The order of the low levels of C₃¹⁶⁺ (isosceles triangle with apex angle 90°, R = 1 bohr)

Two electrons move in the continuum around fixed nuclei: C(1) and C(3) are each a distance R from C(2), at an angle of 90°, where R = 1. In atomic units Ĥ = h₁ + h₂ + 1/r₁₂, with h = −∇²/2 − 6/r_C(1) − 6/r_C(2) − 6/r_C(3). Energies omit the nuclear repulsion, 2·36/1 + 36/1.4142 ≈ 97.456. The point group is C2v, with C(1) at (0, 0.71, −0.24), C(2) at (0, 0, 0.47) and C(3) at (0, −0.71, −0.24). Levels are numbered 1¹A₁, 2¹A₁, … in each sector. How much of their order can be proved?

Bounds are rounded outwards (lower ones down, upper ones up). Gaps come from the printed numbers.

The states of h below −7.05 are counted by the eigenvalues above 1 of its Birman–Schwinger kernel. Expanding that in 1950 Sturmians, with a bound on the rest, shows that eigenvalue number 31 is at most 0.994, so there are only 30: 13×a₁ + 8×b₂ + 6×b₁ + 3×a₂. Gaussian orbitals |i⟩ approximate those, and 3×b₂ + 4×a₁ + a₂ + 2×b₁ more allow for correlation. Bounds on their residuals prove h ≥ Σ eᵢ|i⟩⟨i| − 7.05(1 − P), where P projects on all 40. These are the main ones used below, with their radius about the centre of charge, their mean inverse distance from each kind of centre (which shows where they sit) and their e:

orbital | √⟨r²⟩ | ⟨1/r_C(1)⟩ | ⟨1/r_C(2)⟩ | e
1a₁ | 0.544 | 1.17 | 5.53 | −30.375
1b₂ | 0.776 | 3.36 | 1.03 | −28.364
2a₁ | 0.761 | 3.17 | 1.52 | −28.290
3a₁ | 0.610 | 1.51 | 1.79 | −17.476

Without repulsion a configuration has its bare energy, the sum of its e. A state with an electron outside P is only known to lie above −30.375 − 7.05 = −37.425, a ceiling on every bound from these orbitals. Bazley's projection restores part of the repulsion: by Cauchy–Schwarz, 1/r₁₂ is at least the operator that is (Q r₁₂ Q)⁻¹ on a set Q of configurations and 0 elsewhere, so that replacement lowers every level. Here Q holds all 1600 products, and the true Ĥ in the same space gives upper bounds (17 s). Each gap is relative to the level's distance below the one-electron ion at −30.258.

level | leading configuration (uncertified) | its bare energy | lower | upper | gap
1¹A₁ | (1a₁)² 59% | −30.375 − 30.375 = −60.750 | −58.400 | −58.115 | 1.0%
1³B₂ | 1a₁ 1b₂ over 99% | −30.375 − 28.364 = −58.739 | −57.730 | −57.547 | 0.67%
1³A₁ | 1a₁ 2a₁ over 99% | −30.375 − 28.290 = −58.665 | −57.626 | −57.433 | 0.71%
1¹B₂ | 1a₁ 1b₂ 97% | −30.375 − 28.364 = −58.739 | −57.619 | −57.421 | 0.73%
2¹A₁ | 1a₁ 2a₁ 48% | −30.375 − 28.290 = −58.665 | −56.758 | −56.264 | 1.9%
2³B₂ | 1b₂ 2a₁ over 99% | −28.364 − 28.290 = −56.654 | −55.897 | −55.766 | 0.51%
3¹A₁ | (2a₁)² 45% | −28.290 − 28.290 = −56.580 | −55.852 | −55.657 | 0.77%
2¹B₂ | 1b₂ 2a₁ 96% | −28.364 − 28.290 = −56.654 | −53.594 | −53.051 | 2.4%
4¹A₁ | (1b₂)² 49% | −28.364 − 28.364 = −56.728 | −53.590 | −53.048 | 2.4%
2³A₁ | 1a₁ 3a₁ 99% | −30.375 − 17.476 = −47.851 | −46.494 | −46.311 | 1.1%
5¹A₁ | 1a₁ 3a₁ 96% | −30.375 − 17.476 = −47.851 | −46.287 | −46.006 | 1.8%

The same calculation puts every other level at −45.246 or above, so exactly 7·1 + 4·3 = 19 states lie lower, counting each level's spin and spatial degeneracy. The proved order is 1¹A₁ < {1³B₂, 1³A₁, 1¹B₂} < 2¹A₁ < {2³B₂, 3¹A₁} < {2¹B₂, 4¹A₁} < 2³A₁ < 5¹A₁, with chains of overlapping enclosures in braces.

Separate Temple–Lehmann bounds with correlated Gaussians narrow 1¹A₁ to [−58.12284, −58.12191], 1³B₂ to [−57.551505, −57.550696], 1³A₁ to [−57.436296, −57.436184], 2¹A₁ to [−56.2809, −56.2796], 3¹A₁ to [−55.6660, −55.6645] and 4¹A₁ to [−53.0755, −53.0731]. That sharpens the order to 1¹A₁ < {1¹B₂, 1³B₂, 1³A₁} < 2¹A₁ < 2³B₂ < 3¹A₁ < {2¹B₂, 4¹A₁} < 2³A₁ < 5¹A₁. Within braces, 1³B₂ lies below 1³A₁.

Where one configuration makes up at least half of both a triplet and a singlet of the same symmetry, the best of these enclosures test Hund's rule. The means are those of the pure configuration in each spin:

configuration | levels | ⟨r₁₂⟩ | ⟨1/r₁₂⟩ | singlet − triplet | lower level
1a₁ 1b₂ | 1³B₂, 1¹B₂ | 1.04, 0.957 | 1.02, 1.25 | [−0.068304, 0.130505] | undecided
1b₂ 2a₁ | 2³B₂, 2¹B₂ | 1.38, 0.424 | 0.757, 3.53 | [2.172, 2.846] | triplet
1a₁ 3a₁ | 2³A₁, 5¹A₁ | 0.815, 0.766 | 1.44, 1.80 | [0.024, 0.488] | triplet